Temple's inequality by Wick ordering in two dimensions

(a) A particle in two dimensions has H = −∇² + V with V = x⁴/2 + x²y²/5 + y⁴/5 + 2x²y + 4y² (ħ²/2m = 1). E₀ is its lowest energy. Enclose E₀ from the mean and variance of H in a Gaussian.
(b) As in (a), with V = x⁴/2 + x²y²/4 + y⁴/5 + 2x²y + 4y².
(c) As in (a), with V = x⁴/2 + x²y² + y⁴/5 + 2x²y + 4y².

Bounds are rounded outwards (lower ones down, upper ones up), and energy variances are rounded up. Gaps and percentages come from the rounded numbers as printed.

(a) The ground state is unchanged by every reversal of coordinates that keeps V; let E₁ be the next such level. With V₀ = 4x²/9 + 16y²/9,
  V − V₀ = (1/2)(x² − y²/5 + 8y/5 − 49/90)² + (9/50)(y² + 8y/9 + 17/54)² + (2/5)(xy + x/2)² + (26/45)(y + 2/3)² − 137/324
V₀'s first such excited state is the one that grows as x² times its Gaussian, at 2/3 + 4/3 + 4/3 + 4/3 = 14/3, so E₁ ≥ 14/3 − 137/324 > 21/5 = ρ. If E₁ ≥ ρ, then (H − E₀)(H − ρ) ≥ 0, so a state of mean energy η < ρ and variance σ² gives Temple's bounds η − σ²/(ρ − η) ≤ E₀ ≤ η.

If a Gaussian φ² gives x the variance α, the Wick powers :x²: = x² − α, :x³: = x³ − 3αx and :x⁴: = x⁴ − 6αx² + 3α² are orthogonal, with ⟨(:xⁿ:)²⟩ = n!αⁿ. Mixed powers are their products. In them, the constant term of Hφ/φ is η and the rest gives σ².

Take φ = e^(−x²/2 − y²), with variances (1/2, 1/4). Then
  Hφ/φ = x⁴/2 + x²y²/5 + y⁴/5 + 2x²y − x² + 3
    = (1/2):x⁴: + (1/5):x²y²: + (1/5):y⁴: + 2:x²y: + (11/20):x²: + (2/5):y²: + :y: + 47/16
  σ² = (1/2)²(3/2) + (1/5)²(1/16) + (1/5)²(3/32) + 2²(1/8) + (11/20)²(1/2) + (2/5)²(1/8) + (1/4) ≤ 1.31
with 38% of that from :x²y:. So η = 47/16 and E₀ ≥ 47/16 − 1.31/(21/5 − 47/16) = 15351/8080 > 1.899.

Take φ = e^(−2x²/3 − y²), with variances (3/8, 1/4). Then
  Hφ/φ = x⁴/2 + x²y²/5 + y⁴/5 + 2x²y − 16x²/9 + 10/3
    = (1/2):x⁴: + (1/5):x²y²: + (1/5):y⁴: + 2:x²y: − (217/360):x²: + (3/8):y²: + (3/4):y: + 5633/1920
  σ² = (1/2)²(243/512) + (1/5)²(9/256) + (1/5)²(3/32) + 2²(9/128) + (217/360)²(9/32) + (3/8)²(1/8) + (3/4)²(1/4) ≤ 0.666
with 42% of that from :x²y:. So η = 5633/1920 and E₀ ≥ 5633/1920 − 0.666/(21/5 − 5633/1920) > 2.407.

So 2.407 ≤ E₀ ≤ 2.934, a gap of 19% of the zero-point energy. Numerically (uncertified) E₀ ≈ 2.8093. On the same scale the lower bounds 1.899 and 2.407 miss it by 32% and 14%, and the upper bounds 2.938 and 2.934 by 4.6% and 4.4%.

(b) With V₀ = 4x²/9 + 16y²/9,
  V − V₀ = (1/2)(x² − 5y²/12 + 4y/3 − 11/18)² + (163/1440)(y² + 400y/163 + 650/489)² + (2/3)(xy + x/2)² + (47/489)(y + 56/141)² − 170/423
V₀'s first such excited state is the one that grows as x² times its Gaussian, at 2/3 + 4/3 + 4/3 + 4/3 = 14/3, so E₁ ≥ 14/3 − 170/423 > 21/5 = ρ.

Take φ = e^(−x²/2 − y²), with variances (1/2, 1/4). Then
  Hφ/φ = x⁴/2 + x²y²/4 + y⁴/5 + 2x²y − x² + 3
    = (1/2):x⁴: + (1/4):x²y²: + (1/5):y⁴: + 2:x²y: + (9/16):x²: + (17/40):y²: + :y: + 471/160
  σ² = (1/2)²(3/2) + (1/4)²(1/16) + (1/5)²(3/32) + 2²(1/8) + (9/16)²(1/2) + (17/40)²(1/8) + (1/4) ≤ 1.32
with 38% of that from :x²y:. So η = 471/160 and E₀ ≥ 471/160 − 1.32/(21/5 − 471/160) = 20293/10720 > 1.89.

Take φ = e^(−2x²/3 − y²), with variances (3/8, 1/4). Then
  Hφ/φ = x⁴/2 + x²y²/4 + y⁴/5 + 2x²y − 16x²/9 + 10/3
    = (1/2):x⁴: + (1/4):x²y²: + (1/5):y⁴: + 2:x²y: − (85/144):x²: + (63/160):y²: + (3/4):y: + 2821/960
  σ² = (1/2)²(243/512) + (1/4)²(9/256) + (1/5)²(3/32) + 2²(9/128) + (85/144)²(9/32) + (63/160)²(1/8) + (3/4)²(1/4) ≤ 0.664
with 42% of that from :x²y:. So η = 2821/960 and E₀ ≥ 2821/960 − 0.664/(21/5 − 2821/960) > 2.41.

So 2.41 ≤ E₀ ≤ 2.94, a gap of 19% of the zero-point energy. Numerically (uncertified) E₀ ≈ 2.817. On the same scale the lower bounds 1.89 and 2.41 miss it by 33% and 14%, and the upper bounds 2.95 and 2.94 by 4.7% and 4.4%.

(c) With V₀ = x² + 4y²,
  V − V₀ = (1/2)(x² − 2)² + y⁴/5 + (xy + x)² − 2
V₀'s first such excited state is the one that grows as x² times its Gaussian, at 1 + 2 + 2 + 2 = 7, so E₁ ≥ 7 − 2 = 5 = ρ.

Take φ = e^(−x² − y²), with variances (1/4, 1/4). Then
  Hφ/φ = x⁴/2 + x²y² + y⁴/5 + 2x²y − 4x² + 4
    = (1/2):x⁴: + :x²y²: + (1/5):y⁴: + 2:x²y: − 3:x²: + (11/20):y²: + (1/2):y: + 511/160
  σ² = (1/2)²(3/32) + (1/64) + (1/5)²(3/32) + 2²(1/32) + 3²(1/8) + (11/20)²(1/8) + (1/2)²(1/4) ≤ 1.4
with 80% of that from :x²:. So η = 511/160 and E₀ ≥ 511/160 − 1.4/(5 − 511/160) > 2.41.

Take φ = e^(−2x²/3 − y²), with variances (3/8, 1/4). Then
  Hφ/φ = x⁴/2 + x²y² + y⁴/5 + 2x²y − 16x²/9 + 10/3
    = (1/2):x⁴: + :x²y²: + (1/5):y⁴: + 2:x²y: − (29/72):x²: + (27/40):y²: + (3/4):y: + 5777/1920
  σ² = (1/2)²(243/512) + (9/256) + (1/5)²(3/32) + 2²(9/128) + (29/72)²(9/32) + (27/40)²(1/8) + (3/4)²(1/4) ≤ 0.683
with 41% of that from :x²y:. So η = 5777/1920 and E₀ ≥ 5777/1920 − 0.683/(5 − 5777/1920) > 2.66.

So 2.66 ≤ E₀ ≤ 3.01, a gap of 12% of the zero-point energy. Numerically (uncertified) E₀ ≈ 2.913. On the same scale the lower bounds 2.41 and 2.66 miss it by 17% and 8.7%, and the upper bounds 3.20 and 3.01 by 9.9% and 3.3%.